Proving Temple's hypothesis for ¹Σ⁺, ³Σ⁺ and ³Π in BeLiH⁶⁺ (line, R = 0.6 bohr)

Two electrons move in the continuum around fixed nuclei: Be, H and Li lie on a line in that order, with spacing R, where R = 0.6. In atomic units Ĥ = h₁ + h₂ + 1/r₁₂, with h = −∇²/2 − 4/r_Be − 1/r_H − 3/r_Li. Energies omit the nuclear repulsion, 3/0.6 + 4/0.6 + 12/1.2 ≈ 21.667. The point group is C∞v, of whose rotations about the z axis only multiples of 45° are used to sort the states. In each of the sectors ¹Σ⁺ (totally symmetric), ³Σ⁺ and ³Π (transforming like x), the levels are E₀ ≤ E₁ ≤ …, with each multiplet counted once. How much repulsion must a bound on E₁ keep for Temple's inequality to bound E₀?

Bounds are rounded outwards (lower ones and ρ down, upper ones up). Gaps and widths come from the printed numbers, and the gaps are rounded up.

For a normalized ψ of K symmetrized correlated Gaussians, λ = ⟨Ĥ⟩ is an upper bound and r = (Ĥ − λ)ψ is the residual. If λ < ρ ≤ E₁, then (Ĥ − E₀)(Ĥ − ρ) ≥ 0, which gives Temple's E₀ ≥ λ − ‖r‖²/(ρ − λ). Even with half its kinetic energy, h is certified to stay above −22. So with T the electrons' kinetic energy and any s > 0, Ĥ + c ≥ (T + s)/2 for c = 44 + s/2. Dividing the product by Ĥ + c discounts the residual's short wavelengths, and gives the weighted bound E₀ ≥ λ − μ(ρ + c)/(ρ − λ) for a certified μ ≥ 2⟨r|(T + s)⁻¹|r⟩. Both norms are rounded up far enough to cover the rounding of λ.

The states of h below −2.66 are counted by the eigenvalues above 1 of its Birman–Schwinger kernel. Expanding that in 1518 Sturmians, with a bound on the rest, shows that eigenvalue number 14 is at most 0.975, so there are only 13: 5×σ + 3×π + δ. Gaussian orbitals |i⟩ approximate those, and 4×σ + 2×π more, marked °, allow for correlation. Bounds on their residuals prove h ≥ Σ eᵢ|i⟩⟨i| − 2.66(1 − P), where P projects on all 21. These are the main ones used below, with their radius about the centre of charge, their mean inverse distance from each kind of centre (which shows where they sit) and their e:

orbital | √⟨r²⟩ | ⟨1/r_Be⟩ | ⟨1/r_H⟩ | ⟨1/r_Li⟩ | e
1σ | 0.617 | 3.76 | 1.90 | 0.99 | −12.379
2σ | 0.765 | 1.29 | 1.79 | 2.93 | −9.427
1π | 1.02 | 1.16 | 1.23 | 0.97 | −5.430
3σ | 1.01 | 1.38 | 1.66 | 1.48 | −5.024
4σ | 1.4 | 1.13 | 0.88 | 0.75 | −4.435
2π | 1.4 | 0.88 | 0.87 | 0.91 | −3.642
5σ | 1.7 | 0.74 | 0.77 | 0.91 | −3.638
3π | 2.2 | 0.62 | 0.65 | 0.55 | −2.749
6σ° | 1.2 | 1.37 | 2.09 | 1.61 | −2.346
4π° | 1.3 | 1.30 | 1.21 | 1.26 | −1.343
8σ° | 1.3 | 1.58 | 1.55 | 1.39 | −1.185
9σ° | 1.0 | 2.50 | 1.39 | 2.17 | −0.831
5π° | 1.5 | 1.39 | 1.32 | 0.97 | −0.668

Without repulsion a configuration has its bare energy, the sum of its e. A state with an electron outside P is only known to lie above −12.379 − 2.66 = −15.039, a ceiling on every bound from these orbitals. Bazley's projection restores part of the repulsion: by Cauchy–Schwarz, 1/r₁₂ is at least the operator that is (Q r₁₂ Q)⁻¹ on a set Q of configurations and 0 elsewhere, so that replacement lowers every level. A bound is set either by an eigenvalue of the matrix inside Q or by something left outside. Q starts from the lowest two configurations. Each later step adds the lowest one outside if that holds the bound down, and otherwise the one that gains most at that step. The first few give a certificate: with their bare energies D on a diagonal and a rounded matrix M ≥ Q r₁₂ Q, completing squares in D + M⁻¹ − x leaves as many negative ones as there are eigenvalues below x. That is done with the exact M⁻¹ and shown rounded, without terms under 0.0005, and rounding M and x can leave it a little below the table's row for the same configurations. The conclusions use each table's last row, and not these short certificates. Each table also shows how far below λ the two bounds on E₀ fall with that ρ, rounded up.

¹Σ⁺ has 9·10/2 (σ⊗σ) + 5·6/2 (π⊗π) + 1·2/2 (δ⊗δ) = 61 configurations. With K = 256 (26 s), λ = −22.623898, ‖r‖² = 1.11, s = 10, c = 49 and μ = 8.96×10⁻⁶.

added to Q | its bare energy | ρ set by | ρ | ρ − λ | Temple gap | weighted gap
nothing |  | 1σ 2σ | −21.806 | 0.817898 | 1.36 | 0.000298
(1σ)² | −12.379 − 12.379 = −24.758 | 1σ 2σ | −21.806 | 0.817898 | 1.36 | 0.000298
1σ 2σ | −12.379 − 9.427 = −21.806 | Q's matrix | −20.706 | 1.917898 | 0.579 | 0.000133
1σ 3σ | −12.379 − 5.024 = −17.403 | Q's matrix | −20.652 | 1.971898 | 0.563 | 0.000129
1σ 6σ° | −12.379 − 2.346 = −14.725 | Q's matrix | −20.634 | 1.989898 | 0.558 | 0.000128
1σ 5σ | −12.379 − 3.638 = −16.017 | Q's matrix | −20.620 | 2.003898 | 0.554 | 0.000127
1σ 9σ° | −12.379 − 0.831 = −13.210 | Q's matrix | −20.605 | 2.018898 | 0.550 | 0.000127
all 61 |  | Q's matrix | −20.501 | 2.122898 | 0.523 | 0.000121

Dropping the repulsion already gives ρ > λ. For the first three, with x = −20.654:

rows of M | rows of M⁻¹, to four decimals | diagonal of D + M⁻¹ − x
0.591  −0.169  0.025 | 1.7797  0.3114  0.0333 | −2.3243
−0.169  0.993  −0.255 | 0.3114  1.1286  0.2669 | −0.0234
0.025  −0.255  1.049 | 0.0333  0.2669  1.0174 | 4.2684

The quadratic form is about 4.268(v₃ + 0.008v₁ + 0.063v₂)² − 2.325(v₁ − 0.133v₂)² + 0.0011v₂². Outside Q nothing is below (2σ)² at −18.854, so E₁ ≥ −20.654, against the table's −20.652.

³Σ⁺ has 9·8/2 (σ⊗σ) + 5·4/2 (π⊗π) = 46 configurations. With K = 256 (21 s), λ = −20.8551637, ‖r‖² = 0.946, s = 10, c = 49 and μ = 8.49×10⁻⁶.

added to Q | its bare energy | ρ set by | ρ | ρ − λ | Temple gap | weighted gap
nothing |  | 1σ 3σ | −17.403 | 3.4521637 | 0.275 | 0.0000778
1σ 2σ | −12.379 − 9.427 = −21.806 | 1σ 3σ | −17.403 | 3.4521637 | 0.275 | 0.0000778
1σ 3σ | −12.379 − 5.024 = −17.403 | 1σ 4σ | −16.814 | 4.0411637 | 0.235 | 0.0000677
1σ 4σ | −12.379 − 4.435 = −16.814 | Q's matrix | −16.491 | 4.3641637 | 0.217 | 0.0000633
1σ 6σ° | −12.379 − 2.346 = −14.725 | Q's matrix | −16.449 | 4.4061637 | 0.215 | 0.0000628
1σ 8σ° | −12.379 − 1.185 = −13.564 | Q's matrix | −16.440 | 4.4151637 | 0.215 | 0.0000627
1σ 9σ° | −12.379 − 0.831 = −13.210 | Q's matrix | −16.430 | 4.4251637 | 0.214 | 0.0000625
all 46 |  | Q's matrix | −16.383 | 4.4721637 | 0.212 | 0.0000620

Dropping the repulsion already gives ρ > λ. For the first three, with x = −16.492:

rows of M | rows of M⁻¹, to four decimals | diagonal of D + M⁻¹ − x
1.161  −0.169  −0.002 | 0.8806  0.1323  0.0040 | −4.4334
−0.169  1.126  −0.027 | 0.1323  0.9084  0.0184 | −0.0026
−0.002  −0.027  1.346 | 0.0040  0.0184  0.7433 | 0.4213

The quadratic form is about −4.433(v₁ − 0.030v₂ − 0.001v₃)² + 0.421(v₃ + 0.044v₂)² + 0.0005v₂². Outside Q nothing is below 1σ 5σ at −16.017, so E₁ ≥ −16.492, against the table's −16.491.

³Π has 9·5 (σ⊗π) + 5·1 (π⊗δ) = 50 configurations. With K = 256 (38 s), λ = −16.804626, ‖r‖² = 1.39, s = 10, c = 49 and μ = 3.91×10⁻⁵. This ψ also reaches ³Φ, which Bazley's bound puts above −15.039.

added to Q | its bare energy | ρ set by | ρ | ρ − λ | Temple gap | weighted gap
nothing |  | 1σ 2π | −16.021 | 0.783626 | 1.78 | 0.001646
1σ 1π | −12.379 − 5.430 = −17.809 | 1σ 2π | −16.021 | 0.783626 | 1.78 | 0.001646
1σ 2π | −12.379 − 3.642 = −16.021 | Q's matrix | −15.323 | 1.481626 | 0.939 | 0.000889
1σ 4π° | −12.379 − 1.343 = −13.722 | Q's matrix | −15.282 | 1.522626 | 0.913 | 0.000866
1σ 5π° | −12.379 − 0.668 = −13.047 | Q's matrix | −15.280 | 1.524626 | 0.912 | 0.000865
4σ 2π | −4.435 − 3.642 = −8.077 | Q's matrix | −15.278 | 1.526626 | 0.911 | 0.000864
2σ 1π | −9.427 − 5.430 = −14.857 | Q's matrix | −15.277 | 1.527626 | 0.910 | 0.000864
all 50 |  | Q's matrix | −15.265 | 1.539626 | 0.903 | 0.000857

Dropping the repulsion already gives ρ > λ. For the first three, with x = −15.283:

rows of M | rows of M⁻¹, to four decimals | diagonal of D + M⁻¹ − x
1.126  −0.162  −0.032 | 0.9062  0.1148  0.0561 | −1.6198
−0.162  1.469  −0.388 | 0.1148  0.7530  0.2258 | 0.0150
−0.032  −0.388  1.310 | 0.0561  0.2258  0.8316 | 2.3926

The quadratic form is about 2.393(v₃ + 0.023v₁ + 0.094v₂)² − 1.621(v₁ − 0.068v₂)² + 0.0011v₂². Outside Q nothing is below 1σ 3π at −15.128, so E₁ ≥ −15.283, against the table's −15.282.

Below, E₀ is enclosed by λ and the smallest gap. Separate Ritz calculations bound E₁ from above. The width of E₀'s enclosure is given relative to the ionization energy (the ion's ground energy, from a separate trial function, less this level's upper bound: −12.377 + 22.623 = 10.246 for ¹Σ⁺, −12.377 + 20.855 = 8.478 for ³Σ⁺, −12.377 + 16.804 = 4.427 for ³Π).

sector | leading configurations of E₀ → E₁ (uncertified) | E₀ | width | E₁ | E₁ − E₀
¹Σ⁺ | (1σ)² (94%) → 1σ 2σ (93%) | [−22.624019, −22.623898] | 0.0012% | [−20.501, −20.396] | [2.122, 2.229]
³Σ⁺ | 1σ 2σ (over 99%) → 1σ 3σ (98%) | [−20.8552257, −20.8551637] | 0.00073% | [−16.383, −16.330] | [4.472, 4.526]
³Π | 1σ 1π (98%) → 1σ 2π (98%) | [−16.805483, −16.804626] | 0.019% | [−15.265, −15.206] | [1.539, 1.600]

The second Ritz value of ψ's Gaussians, −16.272 in ³Σ⁺, is above E₁ and would be a false ρ. The lowest triplet is ³Σ⁺, as the same methods give ³Π ≥ −16.805483 and at least −15.039 in every other sector.